A hexagon in the magnetic field B = 2

The vertices are (0, 0), (4, 0), (3, 2), (2, 3), (1, 3) and (0, 2). Bound the lowest eigenvalue λ₁ of the continuum (−i∇ − A)², with curl A = B and hard walls.

Bounds, including that on |A|, are rounded outwards (lower ones down, upper ones up). Percentages come from the printed bounds.

The flux is 2×9/2π = 2.86 quanta. Take A = B(−0.5y + 0.5, 0.5x − 1).

corner | A/B | squared
(0, 0) | (0.5, −1) | 1.25
(4, 0) | (0.5, 1) | 1.25
(3, 2) | (−0.5, 0.5) | 0.5
(2, 3) | (−1, 0) | 1
(1, 3) | (−1, −0.5) | 1.25
(0, 2) | (−0.5, −1) | 1.25

So |A| ≤ 1.12B, and by the triangle inequality no √λₙ moves faster than 1.12 per unit of B. If the bound so carried for level n exceeds Ritz value n − 1, Lehmann–Goerisch restores tight lower bounds below n. Each step thus spends at least one level. At B = 0, where Lehmann–Goerisch starts the chain from Liu's bound on a higher level, 2.2460 ≤ λ₁ ≤ 2.2462. Each row carries one bound to the next field, checks it against the Ritz value below it, and encloses λ₁ there.

at the old B | new B | carried bound | Ritz | λ₁
λ₁₉ ≥ 33.13 | 0.08 | (√33.13 − 0.0896)² ≥ 32.10 | λ₁₈ ≤ 31.64 | 2.246 to 2.248
λ₁₈ ≥ 31.41 | 0.12 | (√31.41 − 0.0448)² ≥ 30.90 | λ₁₇ ≤ 30.61 | 2.248 to 2.249
λ₁₇ ≥ 30.33 | 0.3 | (√30.33 − 0.2016)² ≥ 28.15 | λ₁₆ ≤ 27.90 | 2.258 to 2.259
λ₁₆ ≥ 27.70 | 0.32 | (√27.70 − 0.0224)² ≥ 27.46 | λ₁₅ ≤ 27.10 | 2.260 to 2.261
λ₁₅ ≥ 26.99 | 0.44 | (√26.99 − 0.1344)² ≥ 25.61 | λ₁₄ ≤ 25.30 | 2.273 to 2.274
λ₁₄ ≥ 25.21 | 0.56 | (√25.21 − 0.1344)² ≥ 23.87 | λ₁₃ ≤ 23.75 | 2.289 to 2.290
λ₁₃ ≥ 23.51 | 0.7 | (√23.51 − 0.1568)² ≥ 22.01 | λ₁₂ ≤ 21.76 | 2.314 to 2.315
λ₁₂ ≥ 21.67 | 0.84 | (√21.67 − 0.1568)² ≥ 20.23 | λ₁₁ ≤ 19.98 | 2.344 to 2.345
λ₁₁ ≥ 19.91 | 0.9 | (√19.91 − 0.0672)² ≥ 19.31 | λ₁₀ ≤ 19.12 | 2.358 to 2.359
λ₁₀ ≥ 19.05 | 1.06 | (√19.05 − 0.1792)² ≥ 17.51 | λ₉ ≤ 17.46 | 2.402 to 2.403
λ₉ ≥ 17.28 | 1.3 | (√17.28 − 0.2688)² ≥ 15.11 | λ₈ ≤ 14.93 | 2.479 to 2.480
λ₈ ≥ 14.89 | 1.46 | (√14.89 − 0.1792)² ≥ 13.53 | λ₇ ≤ 13.42 | 2.539 to 2.540
λ₇ ≥ 13.37 | 1.54 | (√13.37 − 0.0896)² ≥ 12.72 | λ₆ ≤ 12.63 | 2.571 to 2.572
λ₆ ≥ 12.56 | 1.92 | (√12.56 − 0.4256)² ≥ 9.724 | λ₅ ≤ 9.659 | 2.745 to 2.746
λ₅ ≥ 9.619 | 2 | (√9.619 − 0.0896)² ≥ 9.071 | λ₄ ≤ 8.836 | 2.78662 to 2.78670

After 15 steps with 576 quintic functions (2.8 s), 2.78662 ≤ λ₁ ≤ 2.78670, a width of 0.015% of the magnetic shift, which is about 2.78670 − 2.2460 = 0.5407. Also 4.432 ≤ λ₂ ≤ 4.433 and 6.664 ≤ λ₃ ≤ 6.666. The Landau bound λ₁ ≥ B reaches 72% of λ₁, and the diamagnetic bound, which is the field-free 2.2460, reaches 81%. Uncertified, the field-free state has the position covariance C ≈ [0.331, −0.026; −0.026, 0.262], so its shift B² det C/tr C ≈ 0.580 in the best linear gauge is 1.07 times the true one.